One electron on the bare nuclei of C₂H₆ClP (SMILES CC(P)Cl)

The 10 nuclei of C₂H₆ClP are fixed by this idealized Z-matrix, in bohr and degrees:
C1
C2 C1 2.85
P3 C2 3.45 C1 113
Cl4 C2 3.35 C1 110 P3 −115
H5 C1 2.05 C2 111 P3 −65
H6 C1 2.05 C2 112 P3 60
H7 C1 2.05 C2 111 P3 180
H8 C2 2.05 C1 110 H5 60
H9 P3 2.65 C2 97 C1 −165
H10 P3 2.65 C2 97 C1 −70
One nonrelativistic electron in ℝ³ has H = −½Δ − Σ Zᵢ/rᵢ in atomic units. We enclose the deepest levels of this ion, C₂H₆ClP⁴⁹⁺.

Bounds are rounded outwards (lower ones down, upper ones up). Percentages come from the printed numbers.

Near a nucleus Z, the other 9 attract by Φ + U₁ + U₂ + …, where the multipole Uₗ has the angular mean square (Mₗrˡ)²/(2l+1), so M₁ is the field. Its 1s level should be near e = −Z²/2 − Φ. Distances are shown rounded, but all sums use them unrounded.
P3: Φ = 6/5.26 + 6/3.45 + 17/5.34 + 1/5.74 + 1/5.69 + 1/7.09 + 1/4.61 + 2×1/2.65 ≈ 7.527, so e ≈ −120.027. The fields, 0.60 from Cl4, 0.50 from C2, 0.22 from C1, 0.14 from H9 and 5 more, combine to M₁ = 1.33; M₂ = 0.194 and M₃ = 0.059.
Cl4: Φ = 6/5.09 + 6/3.35 + 15/5.34 + 1/6.93 + 1/5.42 + 1/5.55 + 1/4.46 + 1/5.13 + 1/5.19 ≈ 6.902, so e ≈ −151.402. The fields, 0.53 from C2, 0.53 from P3, 0.23 from C1, 0.050 from H8 and 5 more, combine to M₁ = 1.33; M₂ = 0.250 and M₃ = 0.052.

Cutting space into disjoint balls and their exterior, with Neumann conditions, lowers every level. For a nucleus alone in a ball of radius d, the slopes of hydrogen's regular s and p solutions at Zd give floors, in units of Z²: Cl (d = 0.9) has its first two levels above −0.501×289 and −0.126×289; P (d = 1) has its first two levels above −0.501×225 and −0.126×225; C (d = 0.7) has no level under −0.522×36; H (d = 0.6) has no level under −2.557. In Cl4's ball the others attract by at most Σ Z/(distance − 0.9) ≈ 6/4.19 + 6/2.45 + 15/4.44 + 1/6.03 + 1/4.52 + 1/4.65 + 1/3.56 + 1/4.23 + 1/4.29, which rounds up to 8.7. The exterior's potential is harmonic, so it is lowest on some ball's surface. For each ball, here are that attraction, the floors under its first two levels, and the floor under the potential on its surface.
ball | others | first | second | surface
C1 | 12.9 | −31.7 | – | −21.5
C2 | 16.9 | −35.7 | – | −25.5
P3 | 9.9 | −122.7 | −38.3 | −24.9
Cl4 | 8.7 | −153.5 | −45.2 | −27.6
H8 (the worst H) | 15.2 | −17.8 | – | −16.9
So at most 2 levels lie under ρ = −45.2, set by Cl4's second level, and the ground energy is at least −153.5, against −1250 for the united atom. The balls tried give no ρ a full hartree above the 1s levels of C, so those aren't enclosed.

With that count, Temple's lower bound lies about σ²/(−45.2 − e) under the energy of a trial function with variance σ². A plain 1s has σ² ≈ M₁²/Z² + 9M₂²/2Z⁴ + 45M₃²/Z⁶. The factor 1 + Σ Uₗ(1/(lZ²) + r/((l+1)Z)), over l ≤ L, cancels those multipoles and gains about 9M₁²/4Z⁴ + 15M₂²/2Z⁶ + 525M₃²/8Z⁸.
P3: σ² ≈ 1.33²/225 + 0.194²/11250 + 0.059²/253125 ≈ 0.0079, and with every remainder bounded it is at most 0.0079, costing 0.0079/74.8 = 0.00011. Polarizing gains 7.9×10⁻⁵ + 2.5×10⁻⁸ + 8.9×10⁻¹¹, and leaves σ² ≤ 3.9×10⁻⁶, 6.0×10⁻⁸, 4.5×10⁻⁸ for L = 1, 2, 3.
Cl4: σ² ≈ 1.33²/289 + 0.250²/18560 + 0.052²/536390 ≈ 0.0061, and with every remainder bounded it is at most 0.0061, costing 0.0061/106 = 5.8×10⁻⁵. Polarizing gains 4.8×10⁻⁵ + 1.9×10⁻⁸ + 2.5×10⁻¹¹, and leaves σ² ≤ 3.7×10⁻⁶, 2.2×10⁻⁸, 1.7×10⁻⁸ for L = 1, 2, 3.

Lehmann's method treats the 2 functions together: if (H−λ)(H−ρ) is negative on the span of m of them, m levels lie between λ and ρ. Terms between sites are bounded by Cauchy–Schwarz. This and Ritz's upper bounds take 0.2 s of interval arithmetic. The table has each level's enclosure without polarization, its widths before rounding as L grows, and the best enclosure.
level | near | L=0 | widths at L=1, 2, 3 | best | width/Φ
1 | Cl4 | [−151.401637, −151.401578] | 3×10⁻⁸, 2×10⁻¹⁰, 1×10⁻¹⁰ | [−151.401626076, −151.401626075] | 1×10⁻⁸%
2 | P3 | [−120.02721, −120.02709] | 5×10⁻⁸, 7×10⁻¹⁰, 5×10⁻¹⁰ | [−120.027174441, −120.027174440] | 1×10⁻⁸%

To more digits P3's e is in [−120.0270962, −120.0270961], so level 2 lies between 7.82×10⁻⁵ and 7.84×10⁻⁵ below it. The balls' −153.5 was 1.4% too low.